Grand potential of free fermions on the triangle-centred kagome lattice at T = 1/4

The infinite triangle-centred kagome lattice has sites A to E in each cell (r₁,r₂). The bonds are A–B, A–C(−1,0), A–E(0,−1), B–C, B–C(−1,0), B–D, B–E, B–E(0,−1), C–D, C–E, C–E(1,−1), D–E and their translates, where a bare letter means cell 0. Spinless fermions hop with the one-particle matrix h, whose elements are −1 on every bond, with site energies −1 measured from the chemical potential. With Boltzmann's constant 1, bound W = −1/2 − T ln 2 − Ω, where Ω is the grand potential per site.

Bounds are rounded outwards (lower ones down, upper ones up), and the gaps between them come from the printed numbers. The factor by which the site weights grow is rounded up to a multiple of 1/2.

Over h's eigenvalues ε, Ω = ⟨ε⟩/2 − T⟨ln 2cosh(ε/2T)⟩. So W is the mean of g(x) = (1/4) ln cosh(2√x) over the spectrum of x = h². As a sum of T ln(1 + x/ν²) over Matsubara frequencies ν, g has derivatives of alternating sign. The absolute entries of h map the site weights (2, 3, 3, 2, 3) to (11, 19, 19, 11, 19), at most 13/2 times as much, so x ≤ 169/4.

Summing the squares in a row of hᵏ gives the diagonal of h²ᵏ.
At A and D, h²: 4×1² = 4; h⁴: 4×4² + 9×1² = 73; h⁶: 3×19² + 16² + 9×7² + 18×1² = 1798; h⁸: 3×94² + 73² + 6×43² + 3×40² + 6×11² + 12×10² + 6×2² + 18×1² = 49699.
At B, C and E, h²: 7×1² = 7; h⁴: 7² + 6×4² + 12×1² = 157; h⁶: 31² + 4×22² + 2×19² + 12×7² + 2×2² + 20×1² = 4235.

For k = 0, 1, …, the moments mₖ = ⟨xᵏ⟩ begin 1, 29/5, 617/5, 16301/5, 93685, 14192309/5, 89339725, 14465773253/5. The means of (169/4 − x)xᵏ begin 729/20, 2433/20, 39069/20, 881169/20, 22394589/20, 611705721/20.

A Gauss, Radau or Lobatto rule replaces the spectrum by a few weighted nodes with the same moments up to order K, fixing none, one or both ends of x's range as nodes. The others are the roots of a polynomial that is orthogonal under the weight which vanishes at those ends. The rule integrates a Hermite interpolant of g, whose remainder has one sign, so rules with a node at 0 give lower bounds and the others upper bounds.
K = 1: Lobatto gives (729/845) g(0) + (116/845) g(169/4), so W ≥ 0.422.
   Gauss gives g(29/5), so W ≤ 1.031.
K = 2: Radau gives 0.7274 g(0) + (841/3085) g(617/29), so W ≥ 0.581.
   Radau gives 0.9367 g(811/243) + 0.06328 g(169/4) ≈ 0.6935 + 0.1947, so W ≤ 0.889.
K = 3: Lobatto gives 0.6834 g(0) + 0.2892 g(16.06) + 0.02735 g(169/4) ≈ 0 + 0.529 + 0.084, so W ≥ 0.613.
   Gauss, from the roots of 187x² − 5301x + 7670, gives 0.8311 g(26/17) + 0.16887 g(295/11) ≈ 0.3714 + 0.4080, so W ≤ 0.780.
K = 4: Radau, from the roots of 3835x² − 146942x + 970651, gives 0.6095 g(0) + 0.2740 g(8.484) + 0.1165 g(29.83) ≈ 0 + 0.3516 + 0.2980, so W ≥ 0.649.
   Radau, from the roots of 626717x² − 15203259x + 17152706, gives 0.8004 g(1.186) + 0.18682 g(23.072) + 0.012786 g(169/4) ≈ 0.2997 + 0.4163 + 0.0393, so W ≤ 0.756.
K = 5: Lobatto, from the roots of 451387x² − 14663482x + 71984935, gives 0.56613 g(0) + 0.28363 g(6.028) + 0.14294 g(26.46) + 0.0073012 g(169/4) ≈ 0 + 0.299 + 0.343 + 0.022, so W ≥ 0.664.
   Gauss, from the roots of 246511x³ − 12327897x² + 144106732x − 118231718, gives 0.76167 g(0.8865) + 0.165361 g(16.6730) + 0.072965 g(32.45) ≈ 0.2309 + 0.3090 + 0.1952, so W ≤ 0.736.

Gaps are relative to the last row's midpoint, W ≈ 0.705, and some odd K are skipped.
K | W ≥ | W ≤ | gap/W
6 | 0.682 | 0.729 | 6.7%
7 | 0.687 | 0.720 | 4.7%
8 | 0.692 | 0.716 | 3.4%
10 | 0.699 | 0.711 | 1.7%
12 | 0.7026 | 0.7084 | 0.82%
14 | 0.7036 | 0.7067 | 0.44%
16 | 0.7041 | 0.7058 | 0.24%
18 | 0.70446 | 0.70534 | 0.12%
20 | 0.70463 | 0.70511 | 0.068%
These rules and 20 exact moments took 0.4 s. The high-temperature series begins 29/10 − 617/15 + 260816/225 − 2548232/63 ≈ −39327, with growing terms. Over a range of T, K = 8 gives:
T | W ≥ | W ≤
1 | 0.464007 | 0.464068
1/2 | 0.6008 | 0.6041
1/4 | 0.692 | 0.716
1/8 | 0.742 | 0.794
1/16 | 0.767 | 0.837

Now reverse the hopping's sign on the bonds B–C and B–D and their translates.
At A, h²: 4×1² = 4; h⁴: 4×4² + 9×1² = 73; h⁶: 3×19² + 16² + 7² + 6×5² + 2×3² + 18×1² = 1574.
At B and E, h²: 7×1² = 7; h⁴: 7² + 3×4² + 2×2² + 12×1² = 117; h⁶: 23² + 2×22² + 19² + 14² + 11² + 7² + 6² + 7×5² + 4×3² + 20×1² = 2491.
At C, h²: 7×1² = 7; h⁴: 7² + 4×4² + 2×2² + 12×1² = 133; h⁶: 27² + 2×22² + 19² + 15² + 2×14² + 10×5² + 2×3² + 20×1² = 2963.
At D, h²: 4×1² = 4; h⁴: 2×4² + 2×2² + 9×1² = 49; h⁶: 15² + 12² + 2×11² + 3×7² + 6×5² + 18×1² = 926.
The moments become 1, 29/5, 489/5, 2089, 47829, 5634749/5, …, first differing at m₂. With the same K for both models, it takes K = 5 to prove that this lowers Ω, by W ≥ 0.749 against the old bound, W ≤ 0.736.